How a potential on H polarizes the rest of H₃Se⁺

H₃Se⁺ has three equal bonds from Se, spaced evenly about the z axis at the polar angle ∠HSez, one of them in the yz plane. It has Se–H = 1.49 Å and ∠HSez = 57°. Ĥ is the Coulomb Hamiltonian of 8 electrons (28 more are frozen) in 7 orbitals: 7a₁² 5e⁴ 8a₁² of Hartree–Fock (RHF) in cc-pVDZ, and the 3 virtual combinations closest to the STO-3G space. Its rounded integrals define a finite-basis problem, not the continuum one. Energies are in Eh, with totals counted from E(RHF) = −2401.250 Eh. The Fock levels are 7a₁ −1.261 (75% on Se), 5e −0.840 (52% on Se), 8a₁ −0.743 (85% on Se), 6e 0.003 (53% on H) and 9a₁ 0.136 (61% on H). Percentages are uncertified weights of orbitals on sets of like atoms and, below, of vectors in excitations i → a of the RHF determinant (only the largest are listed).

ψ is the lowest of 260 ¹A′ states (in Cs), with energy E₀. Let O_b be the number of valence electrons on atom b, in Löwdin-orthogonalized projections of the valence STO-3G functions. Adding −εO_a to Ĥ, where a is one of the H atoms, changes ⟨O_b⟩ by εR_b to first order. Bound R_b, first when b is one of the H atoms, 2 bonds away. Bounds are rounded outwards. Widths are taken from the printed bounds; other table entries, intermediate steps and diagnostics use unrounded values.

As an exception, the self-response's ratio to the uncoupled one comes from the printed numbers. Its range is rounded outwards.

R_b = 2⟨f|K⁻¹|g⟩, where K = Ĥ − E₀, and f and g are the parts of O_aψ and O_bψ orthogonal to ψ. An untimed diagonalization, then verified, supplies ψ and the gap in K ⪰ Δ for each symmetry in which f has a part:
symmetry | states | lowest state | Δ | f consists of | ‖f‖ | ‖g‖ | ⟨f, g⟩
¹A′ | 259 | 84% 8a₁ → 6e | 0.437 | 42% 5e → 6e and 26% 5e → 9a₁ | 0.6214 | 0.4321 | −0.0127

For any x and y, with residuals r = f − Kx and s = g − Ky, J = ⟨f, y⟩ + ⟨x, s⟩ is off by ⟨r|K⁻¹|s⟩. As ‖2K⁻¹ − 1/Δ‖ ≤ 1/Δ, R_b lies in 2J + (⟨r, s⟩ ± ‖r‖‖s‖)/Δ (Barnsley–Robinson). With x = y = 0 this is (−0.01271 ± 0.6214×0.4321)/0.437 ≈ [−0.65, 0.59]. Taking x = f/ω, with f's mean excitation energy ω = 0.713, and y likewise, gives −0.0681 + (0.003601 ± 0.1317×0.09943)/0.437 ≈ [−0.090, −0.029]. Later rows make J stationary in larger spaces: the span of O_cψ over all atoms c, or excitations of the determinant. Widths are relative to the uncertified R_b = −0.0645.
x and y | dimension | ms | 2J | centre shift | ± | R_b | relative width | R_a
x = y = 0 | 0 | 0.6 | 0 | −0.029 | 0.614 | [−0.65, 0.59] | 1920% | [0.00, 1.77]
x ∝ f, y ∝ g | 1 | 0.6 | −0.0681 | 0.0082 | 0.03 | [−0.090, −0.029] | 95% | [1.082, 1.163]
span of all O_cψ | 2 | 0.8 | −0.0681 | 0.0056 | 0.0281 | [−0.091, −0.034] | 88% | [1.084, 1.159]
singles | 7 | 1 | −0.069 | 0.012 | 0.143 | [−0.21, 0.09] | 465% | [1.01, 1.42]
up to doubles | 50 | 1 | −0.071 | 0.015 | 0.128 | [−0.19, 0.08] | 419% | [1.03, 1.39]
up to triples | 133 | 1 | −0.06495 | 0.00158 | 0.00477 | [−0.0682, −0.0585] | 15% | [1.117, 1.130]
up to quadruples | 221 | 2 | −0.06474 | 0.00102 | 0.00275 | [−0.0665, −0.0609] | 8.7% | [1.1184, 1.1253]
up to quintuples | 252 | 2 | −0.0644627 | 0.000027 | 0.0000326 | [−0.064469, −0.064403] | 0.10% | [1.119454, 1.119524]

The 2 vectors made from the correlated ψ give an interval 4.7 times narrower than the 50 excitations of the determinant.

For all atoms, beside the uncertified sum over uncoupled RHF orbitals:
b | bonds from H | ⟨f, g⟩ | uncoupled | x ∝ f, y ∝ g | span of all O_cψ | up to quintuples | first of all the trial spaces to fix the sign
H | 0 | 0.3861 | 1.064 | [1.082, 1.163] | [1.084, 1.159] | [1.119454, 1.119524] | x ∝ f, y ∝ g
Se | 1 | −0.3607 | −1.067 | [−1.08, −0.92] | [−1.08, −0.92] | [−0.99072, −0.99052] | x ∝ f, y ∝ g
H (×2) | 2 | −0.0127 | 0.001 | [−0.090, −0.029] | [−0.091, −0.034] | [−0.064469, −0.064403] | x ∝ f, y ∝ g

Alternation of the sign with the number of bonds provably fails at the H 2 bonds away. The uncoupled estimate has the wrong sign at the H 2 bonds away. By the best bounds on R_a, the self-response is 1.05 to 1.06 times the uncoupled one.